Bounds on the spin states of a ligand-bridged ring of ions of spin 1, 1/2 and 1/2, with an extra electron

The cluster has seven orbitals and 11 electrons, with model parameters in eV:
- ion A: orbitals d₁ and d₂ at ε = −3.4; U = 4, J = 0.8
- ligands L, M and P: orbital p at ε = −3; U = 3
- ions B and C: orbital d₁ at ε = −1; U = 4
Each atom has Σ εᵢnᵢ + U Σ nᵢ↑nᵢ↓, plus Kanamori's (U − 5J/2)nᵢnⱼ − 2J Sᵢ·Sⱼ + J(c†ᵢ↑c†ᵢ↓cⱼ↓cⱼ↑ + h.c.) for each pair of its orbitals. The hopping −t Σσ (c†ᵢσ cⱼσ + h.c.) has t = 0.6 for A(d₁)–L(p), B(d₁)–L(p), B(d₁)–M(p), C(d₁)–M(p), C(d₁)–P(p) and A(d₁)–P(p).

E(S) is this finite model's lowest energy with total spin S, measured from −13.2 eV, the rounded minimum without hopping. Which spin is lowest, and how much of the Hilbert space does a proof need?

Bounds are rounded outwards (lower ones down, upper ones up, after a tiny safety margin that can shift even round values). Differences and percentages come from the printed numbers.

Write n(s) for an atom with n electrons and spin s. The atomic multiplets used below are
- A: 2(1) at −5.2; 2(0) at −3.6; 3(1/2) at −2.2; 4(0) at 2.4
- L, M and P: 1(1/2) at −3; 2(0) at −3
- B and C: 0(0) at 0; 1(1/2) at −1; 2(0) at 2

Sort the states of spin S into classes by the multiplet on each atom, merging classes that differ by a symmetry of the bond pattern. If a state's parts have lengths xₖ, then ⟨H⟩ ≥ Σ fₖxₖ² − 2Σ τₖₗxₖxₗ, where fₖ is class k's atomic energy and τₖₗ, for l < k, is the norm of the hopping between two classes. So this comparison matrix's lowest eigenvalue bounds E(S) from below. H also conserves the parity of the electron count in each of {A(d₁), L(p), B(d₁), M(p), C(d₁), P(p)} and A(d₂), so each parity sector can have its own matrix, and E(S) is at least the least of their bounds. Numerically a lowest state lies in (even, odd) for S = 1/2 and (odd, even) for S = 3/2. There the matrix has 16 classes for S = 1/2 and 12 classes for S = 3/2, of which the table lists the main ones.

class | A L B M C P | f | τ to earlier rows, S = 1/2 | τ to earlier rows, S = 3/2 | x² at the bound, S = 1/2 | true weight
1 | 2(1) 2(0) 2(0) 2(0) 1(1/2) 2(0) | 0 | – | no such state | 0.515 | 0.547
2 | 3(1/2) 2(0) 1(1/2) 2(0) 1(1/2) 2(0) | 0 | – | – | 0.265 | 0.272
3 | 2(0) 2(0) 2(0) 2(0) 1(1/2) 2(0) | 1.6 | – | no such state | 0.019 | 0.0009
4 | 2(1) 2(0) 2(0) 1(1/2) 2(0) 2(0) | 3 | 0.849 to 1 | no such state | 0.033 | 0.035
5 | 2(1) 2(0) 2(0) 2(0) 2(0) 1(1/2) | 3 | 0.600 to 1 | no such state | 0.020 | 0.021
6 | 3(1/2) 2(0) 1(1/2) 2(0) 2(0) 1(1/2) | 3 | 0.600 to 1, 0.849 to 2, 0.600 to 3 | 0.849 to 2 | 0.079 | 0.067
7 | 3(1/2) 2(0) 2(0) 1(1/2) 1(1/2) 2(0) | 3 | 0.849 to 2 | 0.849 to 2 | 0.023 | 0.023
8 | 3(1/2) 2(0) 2(0) 2(0) 1(1/2) 1(1/2) | 3 | 0.600 to 1, 0.600 to 3 | – | 0.029 | 0.022
9 | 3(1/2) 2(0) 2(0) 2(0) 0(0) 2(0) | 4 | 0.849 to 7, 0.849 to 8 | no such state | 0.003 | 0.003
10 | 2(0) 2(0) 2(0) 1(1/2) 2(0) 2(0) | 4.6 | 0.849 to 3 | no such state | 0.001 | 0.00005
11 | 4(0) 2(0) 1(1/2) 2(0) 1(1/2) 1(1/2) | 4.6 | no such state | 0.849 to 2 | – | –
12 | 3(1/2) 1(1/2) 2(0) 2(0) 2(0) 1(1/2) | 6 | 0.735 to 5, 0.849 to 6 | 0.849 to 6 | 0.003 | 0.002
13 | 3(1/2) 2(0) 2(0) 1(1/2) 2(0) 1(1/2) | 6 | 0.849 to 4, 0.600 to 6, 0.600 to 7, 0.600 to 8, 0.849 to 10 | 0.600 to 6, 0.600 to 7, 0.600 to 8 | 0.007 | 0.005
14 | 4(0) 1(1/2) 2(0) 2(0) 1(1/2) 1(1/2) | 7.6 | no such state | 0.600 to 6, 0.600 to 8, 0.600 to 11 | – | –
the rest | … | … | … | … | 0.003 | 0.002

With their entries unrounded, the whole matrices' lowest eigenvalues are at least −0.712 and −0.585. Next, keep all states below a cut in f. Alone they give an upper bound. Keeping their coupling to the rest, whose own block is replaced by floors from its comparison matrix, gives a lower bound. For S = 1/2 the cuts keep 6, 10, 59 and 98 of 112 states. The last row is a verified diagonalization, and the others took 0.4 s in all.

method | E(1/2) | E(3/2)
classes by charge alone | ≥ −0.926 | ≥ −0.718
classes by multiplet | ≥ −0.819 | ≥ −0.718
classes by multiplet and parity | ≥ −0.712 | ≥ −0.650
cut at 1 eV | [−0.712, 0.001] | [−0.650, 0.001]
cut at 3 eV | [−0.712, 0.001] | [−0.650, 0.001]
cut at 6 eV | [−0.655, −0.598] | [−0.586, −0.546]
cut at 10 eV | [−0.655, −0.654] | [−0.585, −0.584]
all states | [−0.6547, −0.6546] | [−0.5849, −0.5848]

For S = 1/2 the multiplet bound in the sector shown misses the last row's upper end by 0.0574 eV, or 8.8% of |E(1/2)|, which measures the gain from hopping. Making the true state's couplings between classes all negative changes nothing, so the slack comes from its parts not attaining the norms and floors. The ground state is a doublet, and the quartet is 69.7 to 69.9 meV higher. Given its upper bound, the rows down to classes by multiplet and parity already exclude the other spin shown.

With every hopping scaled, the bound by multiplet and parity and a numerical eigenvector give these brackets.

factor | E(1/2) | E(3/2) | width/|E(1/2)|
0.25 | [−0.0451, −0.0434] | [−0.0447, −0.0395] | 3.9%
0.5 | [−0.1800, −0.1716] | [−0.175, −0.155] | 4.9%
1.5 | [−1.536, −1.375] | [−1.327, −1.216] | 12%
2 | [−2.645, −2.280] | [−2.127, −1.987] | 16%